Weighted clusters for the transverse-field Ising antiferromagnet on the line graph of the hyperkagome lattice, J = (1, 1, 1), h = 1.2

Spins 1/2 with Pauli matrices X, Y, Z sit on the infinite line graph of the hyperkagome lattice (a site on each of its bonds, with two sites joined if those bonds meet). Its 3D cell has twelve sites (A1 to A12), and A7(0,0,−1) is A7 shifted by (0,0,−1) cells. Each cell's 36 bonds form three symmetry classes:
class 1, J₁ = 1: A1–A2, A1–A4, A2–A4, A3–A6, A3–A8, A5–A9, A5–A11, A6–A8, A7–A10, A7–A12, A9–A11, A10–A12 (making triangles)
class 2, J₂ = 1: A1–A3, A1–A7(0,0,−1), A2–A8, A2–A11, A3–A7, A4–A5, A4–A12(0,0,−1), A5–A12(0,−1,−1), A6–A9(−1,0,0), A6–A10, A8–A11(−1,0,0), A9–A10(0,−1,−1) (making chains)
class 3, J₃ = 1: A1–A8, A1–A12(0,0,−1), A2–A3, A2–A5, A3–A10, A4–A7(0,0,−1), A4–A11, A5–A10(0,−1,−1), A6–A7, A6–A11(−1,0,0), A8–A9(−1,0,0), A9–A12(0,−1,−1) (making chains)
H = Σ J ZᵢZⱼ − h Σ Xᵢ counts each bond once, with h = 1.2. Bound the ground-state energy per site, e.

Bounds are rounded outwards (lower ones down, upper ones up). Gaps and percentages come from the printed numbers.

Let z₁, z₂, z₃ be the means of ⟨ZZ⟩ over each class and x that of ⟨X⟩ over the sites. Then e = z₁ + z₂ + z₃ − 1.2 x. A site's X term anticommutes with its half of its bonds, of norm 3. Their squares add, so e ≥ −√(1.2² + 3²) ≥ −3.2311.

Any state bounds e from above. These repeat a unit along the given cell vectors, perhaps with commuting or disjoint gates on top, so that interval arithmetic can evaluate them on the infinite lattice.
optimized unit | repeated by | e ≤
twelve unentangled spins | (1,0,0) (0,1,0) (0,0,1) | −1.36 + 10⁻⁶
twelve spins with 36 commuting gates exp(−iθSᶻSᶻ), one a bond, in local axes | (1,0,0) (0,1,0) (0,0,1) | −1.5001
one 16-site and one 8-site cluster | (1,1,2) (1,0,0) (0,1,0) | −1.4550
one 12-site cluster joined by three 4-site gates | (1,0,0) (0,1,0) (0,0,1) | −1.5208

For Anderson's cluster bound, spread one cell's total couplings, 12 for z₁, 12 for z₂, 12 for z₃ and −14.4 for x, over the matching terms in a cluster, to make an operator W. Averaged over its symmetry copies, ⟨W⟩ = 12e in the ground state, so e ≥ λ/12 for its lowest eigenvalue λ. The weights can be tuned, and other terms added with weights that cancel over equivalent places, since neither changes that average. These are six of 50 clusters tried with tuned weights, each the best trade-off of bound and simplicity in its size range, except IV, picked as a weaker contrast:
I, A1 with two of its six neighbours and two further sites: A1, A2, A4, A5, A11
II, A1 with its six neighbours: A1, A2, A4, A8, A12(0,0,−1), A3, A7(0,0,−1)
III, a class-1 triangle with its six neighbours: A1, A2, A4, A3, A5, A8, A11, A7(0,0,−1), A12(0,0,−1)
IV, a class-2 bond with its eight neighbours: A1, A3, A2, A8, A4, A6, A10, A12(0,0,−1), A7, A7(0,0,−1)
V, a class-1 bond with its seven neighbours and two further sites: A1, A2, A4, A5, A12(0,0,−1), A11, A7(0,0,−1), A3, A8, A7, A11(−1,0,0)
VI, a class-1 triangle with its six neighbours and three further sites: A1, A2, A4, A3, A5, A8, A11, A7(0,0,−1), A12(0,0,−1), A6, A9, A10(0,0,−1)

The table has certified lower bounds on e, with the number of free weights in brackets. The gap is from a row's best bound to the best trial state's energy, relative to that energy's magnitude, 1.5208.
cluster | sites | bonds by class | equal weights | tuned weights | added pair terms | added three-site terms | gap | seconds
I | 5 | 4+2+2 | −2.2036 | −1.6692 (4) | −1.6014 (8) | −1.5967 (17) | 5.0% | 0.1
II | 7 | 5+4+4 | −1.7107 | −1.6067 (7) | −1.5685 (18) | −1.5653 (57) | 2.9% | 0.4
III | 9 | 6+6+6 | −1.6242 | −1.5732 (2) | −1.5653 (4) | −1.5646 (11) | 2.9% | 0.3
IV | 10 | 8+6+6 | −1.7147 | −1.5849 (12) | −1.5560 (40) | −1.5526 (190) | 2.1% | 46
V | 11 | 6+8+6 | −1.7356 | −1.5716 (13) | −1.5597 (59) | not run | 2.6% | 14
VI | 12 | 12+6+6 | −2.2085 | −1.5731 (4) | −1.5537 (11) | not run | 2.2% | 7
On IV, tuned weights close 67% of the gap from −1.7147, added pair terms 15% and added three-site terms 1.8%.

Number the sites of III from 1 to 9. Each row's terms share its weight evenly.
for | terms | equal weight | mean in a ground state of that W | tuned weight
z₁ | 1–2, 1–3, 2–3 | 6 | −0.172 | 8.2
z₁ | 4–6, 5–7, 8–9 | 6 | −0.163 | 3.8
z₂ | 1–4, 1–8, 2–6, 2–7, 3–5, 3–9 | 12 | −0.236 | 12
z₃ | 1–6, 1–9, 2–4, 2–5, 3–7, 3–8 | 12 | −0.236 | 12
x | 1, 2, 3 | −4.8 | 0.746 | −12.5
x | 4, 5, 6, 7, 8, 9 | −9.6 | 0.858 | −1.9
Equal weights let x be 0.746 on site 1 but 0.858 on the equivalent site 4. Tuning gives these two terms the weights −4.2 and −0.32, and both means become 0.814 in a mixture of the tuned W's lowest states. With these rounded weights, interval Cholesky factorization proves W ≥ −18.8784, so e ≥ −1.5732.

That optimum still tells apart operators that the lattice makes equivalent. Added terms equalize the set below, the best of up to four tried, using one of the two further free weights.
added terms | mean beforehand | weight
Y₁Y₂, Y₁Y₃, Y₂Y₃ | 0.167 | −0.87
Y₄Y₆, Y₅Y₇, Y₈Y₉ | 0.312 | 0.87
The six earlier weights are now 7.53, 4.47, 12, 12, −12.22, −2.18. With this rounding, W ≥ −18.7856, so e ≥ −1.5655, a gain of 0.0077. The table's −1.5653 comes from a separate certificate, with all four free weights tuned to seven decimals.

The best lower bound is the table's entry for IV with added three-site terms, whose certificate isn't printed. So −1.5526 ≤ e ≤ −1.5208, which is 0.1608 to 0.1926 below the unentangled state's −1.36. Diagonalizing 12 sites with periods (1,0,0) (0,1,0) (0,0,1) gives an uncertified −1.5454.
uncertified mean | optimum of cluster IV | best trial state | difference × coefficient in e
z₁ | −0.0952 | −0.1390 | −0.0438
z₂ | −0.2046 | −0.1826 | 0.0220
z₃ | −0.2661 | −0.1830 | 0.0831
x | 0.8222 | 0.8468 | −0.0295
The last column adds up to 0.0318, which is cluster IV's gap.

Retuning cluster V, without added terms, at other values of h gives these bounds, beside its uncertified means:
h | e ≥ | z₁ | z₂ | z₃ | x
0.45 | −1.0794 | −0.14 | −0.29 | −0.47 | 0.39
0.7 | −1.2054 | −0.07 | −0.30 | −0.41 | 0.61
0.95 | −1.3761 | −0.06 | −0.28 | −0.33 | 0.74
1.45 | −1.7807 | −0.08 | −0.22 | −0.24 | 0.86
1.7 | −1.9985 | −0.09 | −0.19 | −0.21 | 0.88
2.2 | −2.4502 | −0.09 | −0.16 | −0.18 | 0.92
Used as a trial state at another h, the original ground state has energy e + (−x)(h − 1.2), which can't be below that row's bound. Since e ≤ −1.5208, h = 2.2 gives x ≤ (−2.4502 + 1.5208)/(−1) ≤ 0.930 and h = 0.7 gives x ≥ (−1.2054 + 1.5208)/0.5 ≥ 0.630.